Weighted clusters for the spin-1/2 XXZ model in a field on the kagome lattice with fully connected hexagons, J = (0.4, 1, 0.6), Δ = 3, h = 5

Spins 1/2 sit on the infinite kagome lattice with fully connected hexagons. Its 2D cell has three sites (A1 to A3), and A2(0,−1) is A2 shifted by (0,−1) cells. Each cell's 15 bonds form three symmetry classes:
class 1, J₁ = 0.4: A1–A2, A1–A2(0,−1), A1–A3, A1–A3(1,−1), A2–A3, A2–A3(1,0) (making a connected net)
class 2, J₂ = 1: A1–A2(−1,0), A1–A2(1,−1), A1–A3(1,0), A1–A3(0,−1), A2–A3(0,1), A2–A3(1,−1) (second neighbours, making separate nets)
class 3, J₃ = 0.6: A1–A1(1,0), A2–A2(1,−1), A3–A3(0,1) (diameters of the hexagons, making chains)
H = Σ J (SˣᵢSˣⱼ + SʸᵢSʸⱼ + Δ SᶻᵢSᶻⱼ) − h Σ Sᶻᵢ counts each bond once, with Δ = 3, h = 5 and ħ = 1. Bound the ground-state energy per site, e.

Bounds are rounded outwards (lower ones down, upper ones up). Gaps and percentages come from the printed numbers.

Let t₁, t₂, t₃ be the means of ⟨SˣSˣ + SʸSʸ⟩ over each class, z₁, z₂, z₃ those of ⟨SᶻSᶻ⟩ over each class and m that of ⟨Sᶻ⟩ over the sites. Then e = 0.8 t₁ + 2t₂ + 0.6 t₃ + 2.4 z₁ + 6z₂ + 1.8 z₃ − 5m. Let each bond take the field (25/34)|J| from each end. One bond splits by its total Sᶻ, with levels −0.5, −0.1, 1/170, 101/170 in class 1; −1.25, −0.25, 1/68, 101/68 in class 2; −0.75, −0.15, 3/340, 303/340 in class 3. Term by term, e ≥ −2 × 0.5 − 2 × 1.25 − 0.75 = −4.2500.

Any state bounds e from above. These repeat a unit along the given cell vectors, perhaps with commuting or disjoint gates on top, so that interval arithmetic can evaluate them on the infinite lattice.
optimized unit | repeated by | e ≤
six unentangled spins | (1,0) (1,−2) | −1.2833
six spins with 30 commuting gates exp(−iθSᶻSᶻ), one a bond, in local axes | (1,0) (1,−2) | −1.3658
one 12-site cluster | (2,0) (0,2) | −1.3438
one 14-site and one 10-site cluster joined by four 4-site, two 3-site and one 2-site gate | (2,0) (2,−4) | −1.3654

For Anderson's cluster bound, spread one cell's total couplings, 2.4 for t₁, 6 for t₂, 1.8 for t₃, 7.2 for z₁, 18 for z₂, 5.4 for z₃ and −15 for m, over the matching terms in a cluster, to make an operator W. Averaged over its symmetry copies, ⟨W⟩ = 3e in the ground state, so e ≥ λ/3 for its lowest eigenvalue λ. The weights can be tuned, and other terms added with weights that cancel over equivalent places, since neither changes that average. These are six of 50 clusters tried with tuned weights, each the best trade-off of bound and simplicity in its size range, except V, picked as a weaker contrast:
I, a 5-site simplex: A1, A3, A1(−1,0), A2(−1,0), A3(0,−1)
II, a 5-site simplex with two of its 22 neighbours: A1, A3, A1(−1,0), A2(−1,0), A3(0,−1), A3(−1,1), A1(−2,1)
III, a 5-site simplex with four of its 22 neighbours: A1, A3, A1(−1,0), A2(−1,0), A3(0,−1), A2(0,−1), A2(−2,1), A3(−1,1), A1(−2,1)
IV, a class-2 triangle with nine of its 18 neighbours: A1, A2(−1,0), A3(0,−1), A3, A1(−1,0), A2(0,−1), A3(1,0), A1(−1,−1), A2(1,−1), A2(0,−2), A3(−1,1), A1(−2,1)
V, a 6-site simplex with six of its 24 neighbours: A1, A3, A1(−1,0), A2(−1,0), A2(0,−1), A3(0,−1), A2, A1(0,−1), A3(−1,0), A1(−1,1), A2(−1,−1), A3(1,−1)
VI, a class-2 bond with twelve of its 14 neighbours: A1, A2(−1,0), A3, A3(0,−1), A1(−1,0), A2(0,−1), A2, A1(−1,1), A3(1,0), A3(−1,1), A2(1,−1), A1(−2,1), A1(1,0), A2(−2,1)

The table has certified lower bounds on e, with the number of free weights in brackets. The gap is from a row's best bound to the best trial state's energy, relative to that energy's magnitude, 1.3658.
cluster | sites | bonds by class | equal weights | tuned weights | added pair terms | added three-site terms | gap | seconds
I | 5 | 4+4+2 | −1.7924 | −1.6259 (8) | none free | −1.6167 (21) | 18% | 0.2
II | 7 | 4+7+2 | −1.9516 | −1.5407 (13) | none free | −1.5218 (35) | 11% | 0.5
III | 9 | 8+9+4 | −1.9771 | −1.4575 (25) | −1.4571 (29) | −1.4423 (101) | 5.6% | 6
IV | 12 | 6+15+3 | −2.1443 | −1.4484 (8) | none free | −1.4448 (26) | 5.8% | 9
V | 12 | 18+12+3 | −1.8543 | −1.5989 (5) | none free | −1.5805 (14) | 16% | 4
VI | 14 | 16+15+7 | −1.8799 | −1.4355 (43) | −1.4327 (77) | not run | 4.9% | 55
On VI, tuned weights close 86% of the gap from −1.8799 and added pair terms 0.54%. The 9 sites of III beat the 12 of V by 0.1382.

Number the sites of IV from 1 to 12. Each row's terms share its weight evenly.
for | terms | equal weight | mean in a ground state of that W | tuned weight
t₁ | 1–4, 1–6, 2–4, 2–5, 3–5, 3–6 | 2.4 | −0.056 | 2.4
t₂ | 1–2, 1–3, 2–3 | 1.2 | 0.018 | 1.93
t₂ | 1–7, 1–9, 2–11, 2–12, 3–8, 3–10 | 2.4 | −0.141 | 3.06
t₂ | 4–5, 4–6, 5–6 | 1.2 | 0.024 | 0.56
t₂ | 7–9, 8–10, 11–12 | 1.2 | 0.022 | 0.45
t₃ | 1–5, 2–6, 3–4 | 1.8 | −0.177 | 1.8
z₁ | 1–4, 1–6, 2–4, 2–5, 3–5, 3–6 | 7.2 | −0.194 | 7.2
z₂ | 1–2, 1–3, 2–3 | 3.6 | 0.172 | 12.91
z₂ | 1–7, 1–9, 2–11, 2–12, 3–8, 3–10 | 7.2 | −0.218 | 3.33
z₂ | 4–5, 4–6, 5–6 | 3.6 | 0.211 | 1.38
z₂ | 7–9, 8–10, 11–12 | 3.6 | 0.228 | 0.38
z₃ | 1–5, 2–6, 3–4 | 5.4 | −0.222 | 5.4
m | 1, 2, 3 | −3.75 | −0.414 | −10.37
m | 4, 5, 6 | −3.75 | 0.459 | −3.54
m | 7, 8, 9, 10, 11, 12 | −7.5 | 0.478 | −1.09
Equal weights let m be −0.414 on site 1 but 0.478 on the equivalent site 7. Tuning gives these two terms the weights −3.5 and −0.18, and both means become 0.165 in a mixture of the tuned W's lowest states. For total Sᶻ = 1, 2, 3, 4, 5, W's lowest levels are −4.3445, −4.3457, −4.3469, −4.1393, −3.7119, and no other sector goes below the least of them. With these rounded weights, interval Cholesky factorization proves W ≥ −4.3470, so e ≥ −1.4490. The table's −1.4484 comes from a separate certificate, with the weights tuned to seven decimals.

The best lower bound is the table's entry for VI with added pair terms, whose certificate isn't printed. So −1.4327 ≤ e ≤ −1.3658, which is 0.0825 to 0.1494 below the unentangled state's −1.2833.
uncertified mean | optimum of cluster VI | best trial state | difference × coefficient in e
t₁ | 0.0026 | −0.0008 | −0.0027
t₂ | −0.1055 | −0.0626 | 0.0858
t₃ | −0.0471 | −0.0225 | 0.0148
z₁ | 0.0735 | 0.0774 | 0.0094
z₂ | −0.0663 | −0.0750 | −0.0522
z₃ | −0.0663 | −0.0727 | −0.0115
m | 0.1710 | 0.1663 | 0.0235
The last column adds up to 0.0671, which differs from cluster VI's gap of 0.0669 owing to rounding.

Retuning cluster IV, without added terms, at other values of h gives these bounds, beside some of its uncertified means:
h | e ≥ | m
2 | −1.0567 | 0.05
3 | −1.1427 | 0.13
4 | −1.2881 | 0.16
6 | −1.6200 | 0.18
7 | −1.8078 | 0.20
9 | −2.3018 | 0.32
Used as a trial state at another h, the original ground state has energy e + (−m)(h − 5), which can't be below that row's bound. Since e ≤ −1.3658, h = 7 gives m ≤ (−1.8078 + 1.3658)/(−2) ≤ 0.221 and h = 3 gives m ≥ (−1.1427 + 1.3658)/2 ≥ 0.111.